Two qubits with antisymmetric exchange, and two modes with longitudinal and bond coupling

With Pauli matrices X, Y, Z and untruncated oscillators a and b, in units of a's quantum,
H = 0.5(Z₁ + Z₂) + 0.5(X₁Z₂ − Z₁X₂) + a†a + b†b + 0.4(Z₁ + Z₂)(a + a†) + 0.25(X₁Z₂ − Z₁X₂)(b + b†).
Bound the ground energy E from below, by sums of squares and by constraints on the ground state's moments.

Bounds are rounded outwards (lower ones down, upper ones up). Gaps and percentages come from the printed numbers, unless stated otherwise.

H is real. A Ritz state with up to 10 quanta gives E ≤ −1.96819304, which is S ≈ 0.554 below the uncoupled level at −1.414. Dropping the squares A†A with A = 0.4(Z₁ + Z₂) + a and A†A with A = 0.25(X₁Z₂ − Z₁X₂) + b leaves −0.445 + 0.5(Z₁ + Z₂) + 0.5(X₁Z₂ − Z₁X₂) + 0.125Y₁Y₂ − 0.32Z₁Z₂, so E ≥ −2.1089, a gap of 0.25 S.

Any other squares A†A may be dropped too, if what remains acts on the qubits alone. Letting A combine a, a†, b, b† and qubit operators of the same symmetry gives −1.9781, closing 93% of that gap. Further terms in A, the best pair first, with the runners-up in brackets:
Z₁Z₂a and Z₁Z₂a†: −1.9740, 96% closed (in their place, the pair with X₁Z₂a would reach about −1.9744 and that with Z₁X₂a −1.9744).
iY₁b and iY₁b†: −1.9718, 97% closed (in their place, the pair with iY₂b would reach about −1.9718 and that with iY₁Z₂b −1.9720).
Z₁X₂b and Z₁X₂b†: −1.9694, 99% closed (in their place, the pair with iZ₁Y₂b would reach about −1.9696 and that with Z₂a −1.9698).
Z₂a and Z₂a†: −1.96868, 99.7% closed (in their place, the pair with X₁b would reach about −1.96884 and that with iZ₁Y₂b −1.96895).

Pruned and rounded, such a certificate is H = R + Σ Qᵢⱼvᵢ†vⱼ, with Q positive semidefinite and given by its lower triangle:
v = (Z₁, Z₂, X₁Z₂, iY₁Z₂, Z₁X₂, iZ₁Y₂, a, a†, b, b†),
Q = [0.246; 0.167, 0.246; −0.097, −0.039, 0.191; 0.193, 0.107, −0.207, 0.277; 0.039, 0.097, −0.145, 0.141, 0.191; −0.107, −0.193, 0.141, −0.179, −0.207, 0.277; 0.358, 0.358, 0.055, 0.073, −0.055, −0.073, 0.973; 0.042, 0.042, −0.055, 0.073, 0.055, −0.073, 0, 0.027; 0.04, 0.04, 0.198, −0.069, −0.198, 0.069, 0.023, 0, 0.976; −0.04, −0.04, 0.052, −0.069, −0.052, 0.069, 0, −0.023, 0, 0.024].
Expanding reproduces H's terms with oscillators, for example:
Z₁a: 0.358 + 0.042 = 0.4
Z₂a: 0.358 + 0.042 = 0.4
X₁Z₂b: 0.198 + 0.052 = 0.25
Z₁X₂b: −0.198 − 0.052 = −0.25
a†a: 0.973 + 0.027 = 1
b†b: 0.976 + 0.024 = 1
Z₁b: 0.04 − 0.04 = 0
Z₂b: 0.04 − 0.04 = 0
X₁Z₂a: 0.055 − 0.055 = 0
iY₁Z₂a: −0.073 + 0.073 = 0
What remains is R = −1.479 + 0.078(X₁ − X₂) + 0.086(Z₁ + Z₂) + 0.358X₁X₂ + 0.114(X₁Z₂ − Z₁X₂) + 0.29Y₁Y₂ − 0.334Z₁Z₂, whose lowest eigenvalue gives E ≥ −2. This short version closes 77% of the first gap.

Allowing every A that is linear in the oscillators is the same as minimizing ⟨H⟩ over moments of degree 2 with all ⟨A†A⟩ ≥ 0, and gives −1.968216. An eigenstate also has ⟨[H, O]⟩ = 0, which that optimum violates. Of the most violated cases, these four gain most, with shares from unrounded bounds:
[H, Y₁Y₂a] = −0.4i(X₁Y₂ + Y₁X₂) − i(X₁Y₂a + Y₁X₂a) − Y₁Y₂a − 0.8i(X₁Y₂a² + X₁Y₂a†a + Y₁X₂a² + Y₁X₂a†a) has the mean 6.2e-4. Imposed alone, it closes under 1% of what is left.
[H, Y₁Y₂b] = 0.25(X₁Z₂ − Z₁X₂) − i(X₁Y₂b + Y₁X₂b) − Y₁Y₂b − 0.8i(X₁Y₂ab + X₁Y₂a†b + Y₁X₂ab + Y₁X₂a†b) has the mean 6.0e-4. Imposed alone, it closes under 1% of what is left.
[H, Z₁X₂a] = −0.4X₂ + 0.4iZ₁Y₂ − Z₁X₂a + iZ₁Y₂a + 0.8i(Z₁Y₂a² + Z₁Y₂a†a) has the mean −3.6e-4. Imposed alone, it closes under 1% of what is left.
[H, X₁Z₂a] = −0.4X₁ + 0.4iY₁Z₂ − X₁Z₂a + iY₁Z₂a + 0.8i(Y₁Z₂a² + Y₁Z₂a†a) has the mean 3.6e-4. Imposed alone, it closes under 1% of what is left.
A ground state has ⟨O†[H, O]⟩ ≥ 0 as well, since O cannot lower its energy. The cases that limit the fourth moments are
O = a²: ⟨0.8(Z₁a†²a + Z₂a†²a) + 2a†²a²⟩ ≤ 0.
O = ab: ⟨0.4(Z₁a†b†b + Z₂a†b†b) + 0.25(X₁Z₂a†b†a − Z₁X₂a†b†a) + 2a†b†ab⟩ ≤ 0.
O = b²: ⟨0.5(X₁Z₂b†²b − Z₁X₂b†²b) + 2b†²b²⟩ ≤ 0.

In the table O runs over the products whose commutator fits the degree, and ⟨Oᵢ†[H, Oⱼ]⟩ is a positive matrix.
constraints | moments | lower bound | gap/S | time
degree 2: squares | 125 | −1.968216 | 4.1e-5 | 20 ms
and [H, O] | 125 | −1.968215 | 4.0e-5 | 20 ms
and O†[H, O] | 125 | −1.968215 | 4.0e-5 | 40 ms
degree 4: squares alone | 571 | −1.968216 | 4.1e-5 | 0.5 s
and O†[H, O] for O = a², ab, b² | 571 | −1.9681944 | 2.5e-6 | 0.4 s
and [H, O] | 571 | −1.96819395 | 1.6e-6 | 0.5 s
and O†[H, O] | 571 | −1.96819308* | 7.2e-8 | 1 s
*Proved, but the solver was too inaccurate to tell whether these constraints give more.
Squares of degree 4 alone gain nothing, as their quartic terms cannot cancel. The solver's residuals are bounded with the ground state's ‖aᵏψ‖ ≤ 0.8ᵏ and ‖bᵏψ‖ ≤ 0.5ᵏ, which follow from taking those powers for O. Maximizing ⟨H⟩ under the last row's constraints gives E ≤ −1.9681930 with no trial state.

With ⟨H⟩ held below the Ritz bound, the sixth row encloses these moments of the equal mixture of ground states:
moment | first row's optimum (uncertified) | proved
⟨Z₁⟩ | −0.817 | [−0.8170, −0.8169]
⟨Z₂⟩ | −0.817 | [−0.8170, −0.8169]
⟨X₁Z₂⟩ | −0.538 | [−0.5376, −0.5375]
⟨Z₁X₂⟩ | 0.538 | [0.5375, 0.5376]
⟨Z₁a⟩ | −0.584 | [−0.5838, −0.5837]
⟨Z₂a⟩ | −0.584 | [−0.5838, −0.5837]
⟨X₁Z₂b⟩ | −0.206 | [−0.2061, −0.2060]
⟨Z₁X₂b⟩ | 0.206 | [0.2060, 0.2061]
⟨a²⟩ | 0.467 | [0.4670, 0.4671]